Stability against breakup of a biexciton with hole mass 3 and electron mass 1 in a plane

Four point charges move in a continuous plane, with H = Σ pᵢ²/2mᵢ + Σᵢ<ⱼ qᵢqⱼ/rᵢⱼ and ħ = 1. Particles 1 to 4 have charges +1, +1, −1, −1 and masses 3, 3, 1, 1. E is the bottom of the spectrum, at zero total momentum, with identical particles symmetric in space. Labels such as 13 name groups of particles. Is there a bound state, and by how much?

All bounds are rounded outwards (lower ones down, upper ones up), with T and the required −V rounded up. Percentages come from the printed numbers and, except the first trial function's, are rounded down.

By the HVZ theorem the continuum starts at the lowest breakup into two fragments. A trial energy proves binding only against lower bounds on those. A fragment with no attraction counts as 0, and a pair with attraction −g/r and ν = 1/mᵢ + 1/mⱼ has −2g²/ν. Triples are bounded below by a verified local energy (Barta) or by their pairs. Upper bounds come from Gaussians or from their own breakups. Rounded outwards:
13, 14, 23, 24: g = 1, ν = 4/3, energy −1.5
123, 124: [−1.7412, −1.7306], at least 15% below its pair 13
134, 234: [−1.6876, −1.6706], at least 11% below its pair 13

The breakups, up to symmetry, are:
fragments | their charges | energy
13 + 24 | 0, 0 | −3
123 + 4 | +1, −1 | [−1.7412, −1.7306]
134 + 2 | −1, +1 | [−1.6876, −1.6706]
12 + 34 | +2, −2 | 0
The lowest is 13 + 24.

A first trial function is exp(−Σ aᵢⱼrᵢⱼ²), with a₁₃ = a₁₄ = a₂₃ = a₂₄ = 0.38 and the rest zero. Its kinetic energy is Σaν ≈ (4 × 0.38 × 4/3) ≈ 2.03. Each ⟨1/r⟩ is √(2π/Ω), where Ω is the pair's resistance in a network of conductances aᵢⱼ: Ω₁₂ = 2.632, Ω₁₃ = Ω₁₄ = Ω₂₃ = Ω₂₄ = 1.974, Ω₃₄ = 2.632. The potential energy is 1.545 − 4 × 1.784 + 1.545 ≈ −4.05. The total, about −2.02, is 33% short of −3.0000.

Sums of such Gaussians, symmetrized and with every aᵢⱼ locally optimized as a random search adds terms, under a growing cap on their widths, give in ball arithmetic the upper bounds U. Margins are relative, and rounded down.
Gaussians | U | margin below −3.0000 | seconds
1 | −2.73 | −9.00% | 0.02
3 | −3.14 | 4.66% | 0.08
8 | −3.30 | 10.0% | 0.3
20 | −3.3365 | 11.2% | 0.9
60 | −3.3416 | 11.3% | 2.6
200 | −3.3418 | 11.3% | 12

U first passes −3.0000 with three Gaussians. The system is bound, by at least 0.341. A separate splitting of H into triples gives E ≥ −3.975, so the binding energy is at most 0.975.

In the last trial state (⟨1/r⟩ is rounded so as to raise the energy, and ⟨r⟩ is uncertified):
pairs | qᵢqⱼ | ⟨1/r⟩ | ⟨r⟩ | ⟨r⟩ of the pair alone
12 | +1 | 1.3663 | 1.06 | –
13, 14, 23, 24 | −1 | 2.3444 | 0.874 | 0.667
34 | +1 | 1.3279 | 1.18 | –
Its potential energy is thus V ≤ −6.6834, and its kinetic energy is found to be T ≤ 1.3906/m₁ + 1.3906/m₂ + 1.2075/m₃ + 1.2075/m₄. For other masses the same state, best dilated, gives E ≤ −V²/(4T). That proves binding if it's below each breakup whose fragments don't have opposite charges, since a 1/r tail binds any that do. For example:
change | T | E ≤ | those breakups ≥ | verdict
m₁ × 0.8 | 3.4580 | −3.229 | −2.912 (13 + 24) | bound
m₁ × 1.25 | 3.2494 | −3.436 | −3.079 (13 + 24) | bound
m₃ × 0.8 | 3.6440 | −3.064 | −2.764 (13 + 24) | bound
m₃ × 1.25 | 3.1006 | −3.601 | −3.265 (13 + 24) | bound
m₁ and m₂ × 0.8 | 3.5739 | −3.124 | −2.824 (13 + 24) | bound
m₁ and m₂ × 1.25 | 3.1567 | −3.537 | −3.158 (13 + 24) | bound
m₃ and m₄ × 0.8 | 3.9459 | −2.830 | −2.527 (13 + 24) | bound
m₃ and m₄ × 1.25 | 2.8591 | −3.905 | −3.530 (13 + 24) | bound
At the original masses it's enough that −V ≥ 6.3329 > √(4 × 3.3421 × 3.0000). The repulsions add up to at most 2.695 and can only raise thresholds, so they could all be 13% stronger.